Exact dimer ground states of the spin-3/2 cross-coupled ladder

Each cell n ∈ ℤ has spins aₙ and bₙ of length 3/2 (ħ = 1), in that order. With Tₙ = aₙ + bₙ,

H = D + λV, D = Σₙ 0.5 Tₙ², V = Σₙ [aₙ₊₁·Tₙ + bₙ₊₁·Tₙ].

Singlets on these dimers have energy 0. Bracket the range −λ₋ ≤ λ ≤ λ₊ in which no state is lower.

Bounds are rounded outwards (lower ones down, upper ones up). Percentages come from the printed bounds.

If C is a spin, or a sum of spins, outside a dimer of total spin T, and has length at most ℓ, then −r T²/2 ≤ C·T ≤ ℓ T²/2, with r = 1 for ℓ = ½ and ℓ + 1 otherwise, the triplet being the worst case. H ≥ 0 as long as each dimer's term in D pays for its terms in λV.

For λ > 0, the terms of V, grouped by dimer, obey (aₙ₊₁ + bₙ₊₁)·Tₙ ≥ −4 Tₙ²/2, so λ₊ ≥ 1/4. H is also the sum of the translates of

0.25 T₁² + 0.25 T₂² + λ[a₂·T₁ + b₂·T₁],

which on a₁…b₂ first turns negative at |λ| = 0.5000 for total spin 0, 0.5455 for 1, 0.6667 for 2 and 1.0000 for 3 (and no sooner for any other), so λ₊ ≥ 0.5.

Any state with ⟨λV⟩ < 0 wins once |λ| > ⟨D⟩/|⟨V⟩|. Trial states that gained little or nothing are left out. As a product state that repeats every two cells, point a₁, b₁ up and a₂, b₂ down. Per cell this has ⟨D⟩ = 6 and ⟨V⟩ = −9, so λ₊ ≤ 2/3. Matrix-product states of bond dimension χ give λ₊ ≤ 5.9855/9.9631 ≤ 0.6008 (χ = 4), 5.9977/10.0932 ≤ 0.5943 (χ = 8) and 6.0000/10.1141 ≤ 0.5933 (χ = 16). Sharing each term among its copies in a cluster, equally or optimally, gives these lower bounds on λ₊:

best cluster tried of each length | equal shares | optimized | short of 0.5933 by | time
a₁…b₂ | 0.4999 | 0.5 | 16% | 0.04 s
a₁…a₃ | 0.3999 | 0.521 | 12% | 0.09 s
a₁…b₃ | 0.533 | 0.571 | 3.8% | 0.5 s

So 0.571 ≤ λ₊ ≤ 0.5933. The lower bound comes from the row a₁…b₃, and the upper from the state with χ = 16, by separate certificates that are not printed.

For λ < 0, the terms of −V, grouped by dimer, obey −(aₙ₊₁ + bₙ₊₁)·Tₙ ≥ −3 Tₙ²/2, so λ₋ ≥ 1/3. H is also the sum of the translates of

0.25 T₁² + 0.25 T₂² + λ[a₂·T₁ + b₂·T₁],

which on a₁…b₂ first turns negative at |λ| = 1.0000 for total spin 2, 0.7500 for 4, 0.7500 for 5 and 2/3 for 6 (and no sooner for any other), so λ₋ ≥ 2/3.

As a product state that repeats every cell, point a₁, b₁ up. Per cell this has ⟨D⟩ = 6 and ⟨V⟩ = 9, so λ₋ ≤ 2/3. So λ₋ = 2/3 exactly.